A lower bound on the ²P energy of Hf⁶⁵⁺, starting from three moments of the distance between electrons

In Hf⁶⁵⁺, N = 7 electrons move around a fixed nucleus of charge Z = 72. In atomic units their nonrelativistic Hamiltonian is H = Σ h_i + Σ 1/r_ij, with h = −½∇² − Z/r and the second sum over the 21 pairs. We bound E, the lowest energy with total spin S = 1/2, orbital angular momentum L = 1 and even parity, in the continuum and not just in a basis set. H conserves those and the z components of S and L, so we fix them all. States and levels of H always mean those of this sector. Working is shown rounded, but the final bounds have been verified in interval arithmetic from the exact integrals. Bounds on E are rounded outwards, and the windows between them come from the printed numbers. Some other working uses unrounded values, so its last digits may not match, and a number printed as zero may only be small.

Shells and pairs
The levels of h are −Z²/2n², which is −2592 for the K shell (1s) and −648 for the L shell (2s and 2p). Call everything orthogonal to them external, or X. There h ≥ −Z²/18 = −288.0. The lowest occupation of the shells is K²L⁵, with a one-electron energy of −(13/8)Z² = −8424. Its only ²P term comes from the configuration 1s² 2s 2p⁴.

The mean of any function of r₁₂ in a pair state is a combination of the direct and exchange radial integrals F^k and G^k of its k-th Legendre component. For Z = 1 these are:
integral | r₁₂ | 1/r₁₂ | 1/r₁₂²
F⁰(1s,1s) | 35/16 | 5/8 | 2/3
F⁰(1s,2s) | 1007/162 | 17/81 | 0.09007
G⁰(1s,2s) | −896/19683 | 16/729 | 512/10935
F⁰(1s,2p) | 2549/486 | 59/243 | 0.08833
G¹(1s,2p) | −896/2187 | 112/2187 | 256/3645
F⁰(2s,2s) | 2167/256 | 77/512 | 4/105
F⁰(2s,2p) | 2001/256 | 83/512 | 17/420
G¹(2s,2p) | −837/256 | 45/512 | 3/56
F⁰(2p,2p) | 1815/256 | 93/512 | 11/210
F²(2p,2p) | −165/256 | 45/512 | 2/21

They scale as 1/Z, Z and Z². Here are the pair states at Z = 72, with the mean number of pairs that the ²P term has in each.
pair | number | integrals | ⟨r₁₂⟩ | ⟨1/r₁₂⟩ | ⟨1/r₁₂²⟩
1s² ¹S | 1 | F⁰ | 0.03038 | 45.00 | 3456
1s2s ¹S | 1/2 | F⁰ + G⁰ | 0.08570 | 16.69 | 709.6
1s2s ³S | 3/2 | F⁰ − G⁰ | 0.08697 | 13.53 | 224.2
1s2p ¹P° | 2 | F⁰ + (1/3)G¹ | 0.07095 | 18.71 | 579.3
1s2p ³P° | 6 | F⁰ − (1/3)G¹ | 0.07474 | 16.25 | 336.5
2s² ¹S | 0 | F⁰ | 0.1176 | 10.83 | 197.5
2s2p ¹P° | 2 | F⁰ + (1/3)G¹ | 0.09342 | 13.78 | 302.4
2s2p ³P° | 2 | F⁰ − (1/3)G¹ | 0.1237 | 9.562 | 117.3
2p² ¹S | 1/3 | F⁰ + (2/5)F² | 0.09489 | 15.61 | 469.0
2p² ³P | 4 | F⁰ − (1/5)F² | 0.1003 | 11.81 | 172.8
2p² ¹D | 5/3 | F⁰ + (1/25)F² | 0.09811 | 13.33 | 291.3
The pairs 2s² ¹S and 2p² ¹S have the same symmetry. The element between them, −G¹(2s,2p)/√3, is 0.02622 for r₁₂ and −3.654 for 1/r₁₂.

The upper bound
Summed over the pairs, the repulsion is 45.00 + (1/2)·16.69 + (3/2)·13.53 + 2·18.71 + 6·16.25 + 2·13.78 + 2·9.562 + (1/3)·15.61 + 4·11.81 + (5/3)·13.33 = 329.9, so the hydrogenic state has the energy −8094.1. With Z − q in place of Z in its orbitals, it has −(13/8)(Z² − q²) + 4.582(Z − q). That is least at q = 1.41, and gives E ≤ −8097.2. Hydrogenic orbitals with the separate charges 71.6 for 1s, 70.1 for 2s and 69.1 for 2p, made orthogonal in order of n, give E ≤ −8099.3.

A first lower bound
Bazley's inequality says that 1/r₁₂ ≥ Π(Π r₁₂ Π)⁻¹Π for any projector Π on pair states. For each pair we may choose Π according to where the other electrons are, since that commutes with everything that acts on the pair. Take Π to project on the KK, KL or LL pair states, whichever makes the number of K electrons 2. The resulting Hamiltonian conserves the occupation of the shells. With two K electrons, each pair within the K and L shells keeps a repulsion of 1/⟨r₁₂⟩. The exception is 2s² ¹S with 2p² ¹S, whose 2 × 2 matrix has to be inverted. That gives them 9.064 and 11.23, with −2.504 between them. All other pairs keep nothing.

In K²L⁵ the repulsion kept is 32.91 + (1/2)·11.67 + (3/2)·11.50 + 2·14.09 + 6·13.38 + 2·10.70 + 2·8.084 + (1/3)·11.23 + 4·9.974 + (5/3)·10.19 = 262.7, which gives an energy of −8161.3. In K²L⁴X, the K and L electrons must have spin 0 or 1. Of such terms, 1s² 2s² 2p² with 1s² 2p⁴ ³P keeps the least repulsion, 32.91 + 11.67 + 3·11.50 + 14.09 + 3·13.38 + 9.064 + 10.70 + 3·8.084 + 9.974 = 187.3 in 1s² 2s² 2p², likewise 202.0 in 1s² 2p⁴, and −1.4 between them. The lower eigenvalue of that matrix is 187.2. In the same way, each other occupation that occurs in the sector has a floor under its energy.
occupation | one-electron energy ≥ | lowest term | repulsion kept | floor
K²L⁴X | −8064.0 | 1s² 2s² 2p² with 1s² 2p⁴ ³P | 187.2 | −7876.8
K²L³X² | −7704.0 | 1s² 2s² 2p with 1s² 2p³ ²P° | 132.4 | −7571.6
KL⁶ | −6480.0 | – | 0 | −6480.0
KL⁵X | −6120.0 | – | 0 | −6120.0
KL⁴X² | −5760.0 | – | 0 | −5760.0
L⁶X | −4176.0 | – | 0 | −4176.0
L⁵X² | −3816.0 | – | 0 | −3816.0
Of the remaining occupations that symmetry doesn't rule out, K²L²X³ has the lowest floor, −7256.4.
Every floor is higher, so E ≥ −8161.4.

Spending the spare energy
The other occupations have energy to spare, and we can trade it for more repulsion in the lowest one. Write V = 1/r₁₂, W = Π(Π r₁₂ Π)⁻¹Π and Q = 1 − Π. Bazley's inequality loses Δ = ΠVΠ − W. For any operator Y, expanding (1 − r₁₂Y)†V(1 − r₁₂Y) ≥ 0 gives V ≥ Y + Y† − Y†r₁₂Y. With Y = (1 − τ)W + τVΠ, that is V ≥ ΠVΠ − (1 − τ)²Δ + τ(QVΠ + ΠVQ). The last term takes the pair out of Π, and we remove it by completing a square with any κ > 0:
V ≥ ΠVΠ − (1 − τ)²Δ − τ²σ²/κ − κQ, where σ² = ΠV²Π − (ΠVΠ)².
The best τ is Δκ/(Δκ + σ²), which recovers τΔ. In return, a pair that is outside Π now attracts with strength κ. We use this only where the other electrons' shells are those of K²L⁵ less a pair in Π, with its own κ and τ for KK, KL and LL pairs, and keep Bazley's inequality elsewhere.

For example, 1s2p ³P° has Δ = 16.25 − 1/0.07474 = 2.87 and σ² = 336.5 − 16.25² = 72.4. For small κ a class of pairs recovers about κΔ²/σ². Q can be divided as well. Let a pair with both electrons external pay κ′ in place of κ. If σ′² is the share of σ² that comes from such states, then σ²/κ becomes (σ² − σ′²)/κ + σ′²/κ′. Finding σ′² takes further exact integrals, beyond the three moments. Summed over the pairs:
pairs | Δ | σ² | σ′² | Δ²/σ²
KK | 12.1 | 1431 | 993 | 0.10
KL | 32.0 | 1170 | 434 | 0.88
LL | 23.2 | 670 | 392 | 0.80

Each other occupation pays for every pair whose removal leaves the same shells as removing a pair from K²L⁵. Its spare energy, the height of its floor above −8161.3, has to cover both that payment and the gain in the bound.
occupation | spare energy | payment
K²L⁴X | 284.5 | 2κ_KL + 4κ_LL
K²L³X² | 589.7 | κ′_LL
KL⁶ | 1681 | 6κ_KK + 15κ_KL
KL⁵X | 2041 | κ_KK + 5κ_KL
KL⁴X² | 2401 | κ′_KL
L⁶X | 3985 | 6κ_KK
L⁵X² | 4345 | κ′_KK

The occupation with the least to spare for each payment is K²L⁴X. A unit of its spare energy buys at first 0.88/2 = 0.44 from KL pairs or 0.80/4 = 0.20 from LL pairs, if κ′ = κ. It pays nothing for KK pairs, so only the other occupations limit κ_KK. We optimize the prices in several forms, to two digits, and note which occupation has the least left over.
form | κ_KK | κ_KL | κ_LL | κ′_KK | κ′_KL | κ′_LL | least left over | gain
all equal | 41 | 41 | 41 | 41 | 41 | 41 | K²L⁴X | 33.6
only KK pairs | 270 | 0 | 0 | 270 | 0 | 0 | KL⁶ | 8.4
only KK and KL pairs | 82 | 77 | 0 | 82 | 77 | 0 | KL⁶ | 26.7
only KK and LL pairs | 270 | 0 | 65 | 270 | 0 | 65 | K²L⁴X | 24.4
κ′ = κ in each class | 130 | 55 | 34 | 130 | 55 | 34 | K²L⁴X | 38.1
all free | 120 | 58 | 30 | 4200 | 2300 | 540 | K²L⁴X | 48.2

The proof
KK pairs: σ²/κ is 438/120 + 993/4200 = 3.89, so take τ = 0.76 ≈ 12.1/(12.1 + 3.89). The loss is 0.24²·12.1 + 0.76²·3.89 = 2.94.
KL pairs: σ²/κ is 736/58 + 434/2300 = 12.9, so take τ = 0.71 ≈ 32.0/(32.0 + 12.9). The loss is 0.29²·32.0 + 0.71²·12.9 = 9.18.
LL pairs: σ²/κ is 278/30 + 392/540 = 9.98, so take τ = 0.70 ≈ 23.2/(23.2 + 9.98). The loss is 0.30²·23.2 + 0.70²·9.98 = 6.97.
So K²L⁵ keeps a repulsion of 329.9 − 19.1 = 310.8, for an energy of −8113.2. After paying, the lowest other floors are −7876.8 − 2·58 − 4·30 = −8112.8 for K²L⁴X, −7571.6 − 540 = −8111.6 for K²L³X² and −6480.0 − 6·120 − 15·58 = −8070.0 for KL⁶.

Result
−8113.2 ≤ E ≤ −8099.3. The window of 13.9 is 4.2% of the hydrogenic state's repulsion, where Bazley's inequality alone left 62.1. For comparison, we try the hydrogenic states of six other terms, each at its best q. Only 1s² 2s² 2p³ ⁴S° comes out below our window. It has a repulsion of 4.354Z, so with q = 1.34 its energy is at most −8113.4. That proves that the lowest ²P state lies at least 0.2 above the lowest ⁴S° state.